A donor off centre in a square quantum well

An electron between hard walls at z = 0 and 0.75 has H = ½p² − 1/r, with r measured from z = 0.09375 on the axis, in effective atomic units. In the continuum, enclose E, the lowest level with L_z = 0, measured from (8/9)π².

Bounds are rounded outwards (lower ones down, upper ones up), with the costs Δ rounded down, and θ and the lowest K up. Percentages come from the printed bounds, and the one after “at most” is rounded up.

With ρ the distance in the plane, 1/r ≤ 1/ρ gives the two-dimensional level n = 1/2, E ≥ −2.

Subband n is sin(nπz/0.75). The next six subbands, 2, 3, 4, 5, 6 and 7, cost 3, 8, 15, 24, 35 and 48 times (8/9)π² more than the lowest, or at least Δ = 26.3, 70.1, 131, 210, 307 and 421. Hydrogen's ground state gives ⟨1/r⟩ ≤ √(2⟨K⟩) for the whole kinetic energy K. The ratio of that bound to K's excess over the threshold falls as K grows. So in the higher subbands it is greatest at their lowest K, about 35.1, where it's √70.2/26.3 ≤ θ = 0.32. So 0.68Δ is left after the attraction. Let V(ρ) be the elements of 1/r from the lowest subband, with V₁ the diagonal one. Keeping that subband alone, the planar well of depth V₁ bounds E from above. Completing a square with each higher subband's remaining cost gives the deeper well W = V₁ + ΣV²/(0.68Δ), which bounds it from below. The table shows three of the V. Its W sums five, unrounded, and charges the rest of the variance to the sixth Δ.
ρ | 1/ρ | V₁ | V to 2 | V to 3 | V to 4 | variance of 1/r | W | 0.6/ρ + 0.542
0.03 | 33.3 | 5.22 | 3.6 | 2.6 | 1.8 | 26 | 6.15 | 20.5
0.05 | 20.0 | 4.75 | 2.9 | 1.7 | 1.0 | 13 | 5.28 | 12.5
0.08 | 12.5 | 4.25 | 2.2 | 1.0 | 0.46 | 5.9 | 4.54 | 8.04
0.1 | 10.0 | 3.99 | 1.8 | 0.72 | 0.28 | 4.0 | 4.19 | 6.54
0.2 | 5.00 | 3.06 | 0.89 | 0.15 | 0.018 | 0.81 | 3.10 | 3.54
0.3 | 3.33 | 2.46 | 0.49 | 0.013 | −0.0033 | 0.24 | 2.47 | 2.54
0.5 | 2.00 | 1.73 | 0.18 | −0.021 | 0.0013 | 0.033 | 1.73 | 1.74
0.9 | 1.11 | 1.05 | 0.043 | −0.0092 | 0.0019 | 0.0019 | 1.05 | 1.21
1 | 1.00 | 0.956 | 0.032 | −0.0073 | 0.0016 | 0.0011 | 0.956 | 1.14
2 | 0.500 | 0.494 | 0.0045 | −0.0012 | 3.2e-4 | 2.2e-5 | 0.494 | 0.842
The last column is proved to exceed W, so E ≥ −0.542 − 0.6²/(2·0.5²) ≥ −1.262. The mean squared separation along z is 0.5625·(43/192 − 0.5/π²) ≈ 0.09748, so far out V₁ ≈ 1/ρ − 0.0487/ρ³.

Fine staircases put V₁'s level between −0.9039 and −0.9008, so E ≤ −0.9008. All the V² add up to the variance of 1/r in the lowest subband, so W's sum can stop after a few terms, with the remainder charged to the next Δ:
terms | next Δ | lower | gap/binding | seconds
0 | 26.3 | −0.9223 | 2.4% | 0.6
1 | 70.1 | −0.9186 | 2.0% | 0.6
2 | 131 | −0.9180 | 1.9% | 0.7
3 | 210 | −0.9179 | 1.9% | 0.7
5 | 421 | −0.9178 | 1.9% | 0.7
So one subband misses at most 1.9% of the binding energy, which is taken at the upper bound. The staircases' own error is 18% of the last gap.

The one-subband state has ⟨ρ⟩ ≈ 0.911 and ⟨V₁⟩ ≈ 1.41, and ⟨V²⟩/Δ is 0.22/26.3 ≈ 0.0084 for 2, 0.047/70.1 ≈ 6.7e-4 for 3, 0.019/131 ≈ 1.5e-4 for 4, 0.0069/210 ≈ 3.3e-5 for 5 and 0.0018/307 ≈ 5.9e-6 for 6 (uncertified).

Moving the donor (at the centre only odd n couple):
its z | θ | lower | upper | gap/binding
0.375 | 0.18 | −1.3022 | −1.2824 | 1.5%
9/32 | 0.32 | −1.2507 | −1.2150 | 2.9%
0.1875 | 0.32 | −1.0963 | −1.0602 | 3.4%
0.09375 | 0.32 | −0.9178 | −0.9008 | 1.9%
0 | 0.32 | −0.78488 | −0.77813 | 0.87%
−0.1875 | 0.32 | −0.62383 | −0.62125 | 0.42%